Two-sided bounds for a Dirac particle in the Gaussian well

In the continuum in two dimensions (ħ = c = 1, unit mass), the radial Dirac equations are G′ + κG/r = (1 + E − V)F and F′ − κF/r = (1 − E + V)G, with V = −2.5e^(−0.1r²). Bound the lowest level above −1 for κ = −1/2, κ = −3/2 and κ = 1/2. Errors are relative to the binding energy 1 − E.

Bounds are rounded outwards (lower ones down, upper ones up). Errors come from the printed numbers.

Eliminating F shows that Q = ∫[(G′ + κG/r)²/(1 + E − V) + (1 − E + V)G²] dr vanishes on an eigenfunction. Its denominator is positive for E > −1, as V ≤ 0. Completing the square with any guess y(r) for −F/G gives Q ≥ ∫(1 + y²)(L − E)G² dr, where L = V + (1 − y² + y′ − 2κy/r)/(1 + y²). So E ≥ inf L. Since Q falls as E rises, any G with Q < 0 at a trial energy under 1 puts a level below it (Talman's minimax). Averages are taken in G². From a simple start, and with coefficients from convex optimization, each step adds the term that does best and can be rounded and proved in interval arithmetic, with near ties going to the shorter formula. A few of the others, picked by rank, are compared with it, using unrounded and uncertified optima. The tables give L at a few radii, the lower bound's error, and the time to round and prove it. Errors are measured from the middle of a validated node count's interval.

Take κ = −1/2.
1. With y = 1.6r/√(25 + r²), y′ + y/r = 1.6(50 + r²)/(25 + r²)^(3/2) and L ≥ −0.882, tightest at r ≈ 1.0.
2. Adding r/√(4 + r²) removes 66% of the error. That gain would be 92% as large with r/(4 + r²) and under 1% with e^(−r). With y = 2.5r/√(25 + r²) − 0.356r/√(4 + r²), y′ + y/r = 2.5(50 + r²)/(25 + r²)^(3/2) − 0.356(8 + r²)/(4 + r²)^(3/2) and L ≥ −0.857, tightest at r ≈ 0 and 1.5.
3. Adding r/(4 + r²) removes 69% of the error. That gain would be 67% as large with r/√(1 + r²) and 21% with e^(−0.2r). With y = 5.5r/√(25 + r²) − 2.68r/√(4 + r²) + 2.273r/(4 + r²), y′ + y/r = 5.5(50 + r²)/(25 + r²)^(3/2) − 2.68(8 + r²)/(4 + r²)^(3/2) + 18.184/(4 + r²)² and L ≥ −0.8481, tightest at r ≈ 0.72 and 1.9.
4. Adding r/√(1 + r²) removes 32% of the error. That gain would be 91% as large with r/(1 + r²) and under 1% with e^(−2r). With y = 7r/√(25 + r²) − 3.92r/√(4 + r²) + 3.82r/(4 + r²) − 0.0683r/√(1 + r²), y′ + y/r = 7(50 + r²)/(25 + r²)^(3/2) − 3.92(8 + r²)/(4 + r²)^(3/2) + 30.56/(4 + r²)² − 0.0683(2 + r²)/(1 + r²)^(3/2) and L ≥ −0.8468, tightest at r ≈ 0, 0.92 and 2.1.
A node count gives −0.844077 < E < −0.844076.
step | L(0.1) | L(0.49) | L(1) | L(1.8) | L(3) | error | time
1 | −0.860 | −0.869 | −0.881 | −0.823 | −0.540 | 2.1% | 80 ms
2 | −0.856 | −0.852 | −0.851 | −0.851 | −0.696 | 0.70% | 0.1 s
3 | −0.8437 | −0.8470 | −0.8469 | −0.8475 | −0.7920 | 0.22% | 0.2 s
4 | −0.8464 | −0.8454 | −0.8466 | −0.8453 | −0.8107 | 0.15% | 0.4 s
G = √r e^(−0.9r) has ⟨V⟩ ≈ −2.13919 and ⟨0.9²/(0.224 − V)⟩ ≈ 0.36308, whose sum is below −1.776, so E ≤ −0.776 (3.7%). G = √r e^(−2.16√(r² + 6.25)) has ⟨V⟩ ≈ −2.1995324 and ⟨(2.16r/√(6.25 + r²))²/(0.15637 − V)⟩ ≈ 0.3558967, whose sum is below −1.84363, so E ≤ −0.84363 (0.024%). The Schrödinger equation gives about −0.843801, rest mass included, which only the node count excludes.

Take κ = −3/2.
1. With y = 0.4, L = V + (0.84 + 1.2/r)/1.16 ≥ −0.6, tightest at r ≈ 1.4.
2. Adding r/√(25 + r²) removes 82% of the error. That gain would be 94% as large with r/(25 + r²). The constant drops out. With y = 1.47r/√(25 + r²), y′ + 3y/r = 1.47(100 + 3r²)/(25 + r²)^(3/2) and L ≥ −0.368, tightest at r ≈ 1.3 and ∞.
3. Adding r/(5 + r) removes 33% of the error. That gain would be 46% as large with r/(25 + r²). With y = 2r/√(25 + r²) − 0.56r/(5 + r), y′ + 3y/r = 2(100 + 3r²)/(25 + r²)^(3/2) − 0.56(20 + 3r)/(5 + r)² and L ≥ −0.351, tightest at r ≈ 0 and 160.
A node count gives −0.317014 < E < −0.317013.
step | L(0.4) | L(0.97) | L(1.6) | L(2.3) | L(4) | error | time
1 | 0.85 | −0.48 | −0.56 | −0.30 | 0.48 | 21% | 10 ms
2 | −0.333 | −0.360 | −0.359 | −0.279 | 0.030 | 3.9% | 60 ms
3 | −0.319 | −0.327 | −0.347 | −0.307 | −0.052 | 2.6% | 0.2 s
G = r^(3/2) e^(−1.2r) has ⟨V⟩ ≈ −1.85798 and ⟨1.2²/(0.727 − V)⟩ ≈ 0.58490, whose sum is below −1.273, so E ≤ −0.273 (3.3%). G = r^(3/2) e^(−2.35√(r² + 6.25)) has ⟨V⟩ ≈ −1.9450052 and ⟨(2.35r/√(6.25 + r²))²/(0.68373 − V)⟩ ≈ 0.6287257, whose sum is below −1.31627, so E ≤ −0.31627 (0.056%).

Take κ = 1/2.
1. With y = −0.7/r + 0.4, y′ − y/r = 1.4/r² − 0.4/r and L ≥ −0.66, tightest at r ≈ 0 and 1.5.
2. Adding r/√(25 + r²) removes 92% of the error. That gain would be 97% as large with e^(−0.2r). With y = −0.6/r − 0.11 + 1.58r/√(25 + r²), y′ − y/r = 1.2/r² + 0.11/r − 1.58r²/(25 + r²)^(3/2) and L ≥ −0.432, tightest at r ≈ 0.64 and 1.9.
3. Adding r e^(−2r) removes 52% of the error. That gain would be 86% as large with r/(4 + r²). With y = −0.62/r − 0.174 + 1.74r/√(25 + r²) + 0.37r e^(−2r), y′ − y/r = 1.24/r² + 0.174/r − 1.74r²/(25 + r²)^(3/2) − 0.74r e^(−2r) and L ≥ −0.422, tightest at r ≈ 0.96 and 190.
A node count gives −0.41259 < E < −0.41258.
step | L(0.2) | L(0.76) | L(1.4) | L(2.2) | L(4) | error | time
1 | −0.19 | −0.29 | −0.65 | −0.45 | 0.39 | 18% | 70 ms
2 | −0.325 | −0.429 | −0.420 | −0.426 | −0.192 | 1.4% | 0.2 s
3 | −0.4069 | −0.4212 | −0.4210 | −0.4153 | −0.226 | 0.67% | 0.4 s
G = r^(3/2) e^(−1.2r) has ⟨V⟩ ≈ −1.85798 and ⟨(2/r − 1.2)²/(0.633 − V)⟩ ≈ 0.48983, whose sum is below −1.367, so E ≤ −0.367 (3.2%). G = r^(3/2) e^(−2.28√(r² + 6.25)) has ⟨V⟩ ≈ −1.928103 and ⟨(2/r − 2.28r/√(6.25 + r²))²/(0.5885 − V)⟩ ≈ 0.516530, whose sum is below −1.4115, so E ≤ −0.4115 (0.077%).

Without the node counts, the best bounds above put E(−3/2) − E(−1/2) between 0.492 and 0.531, and E(1/2) − E(−3/2) between −0.106 and −0.060, which fixes the sign of this spin–orbit splitting.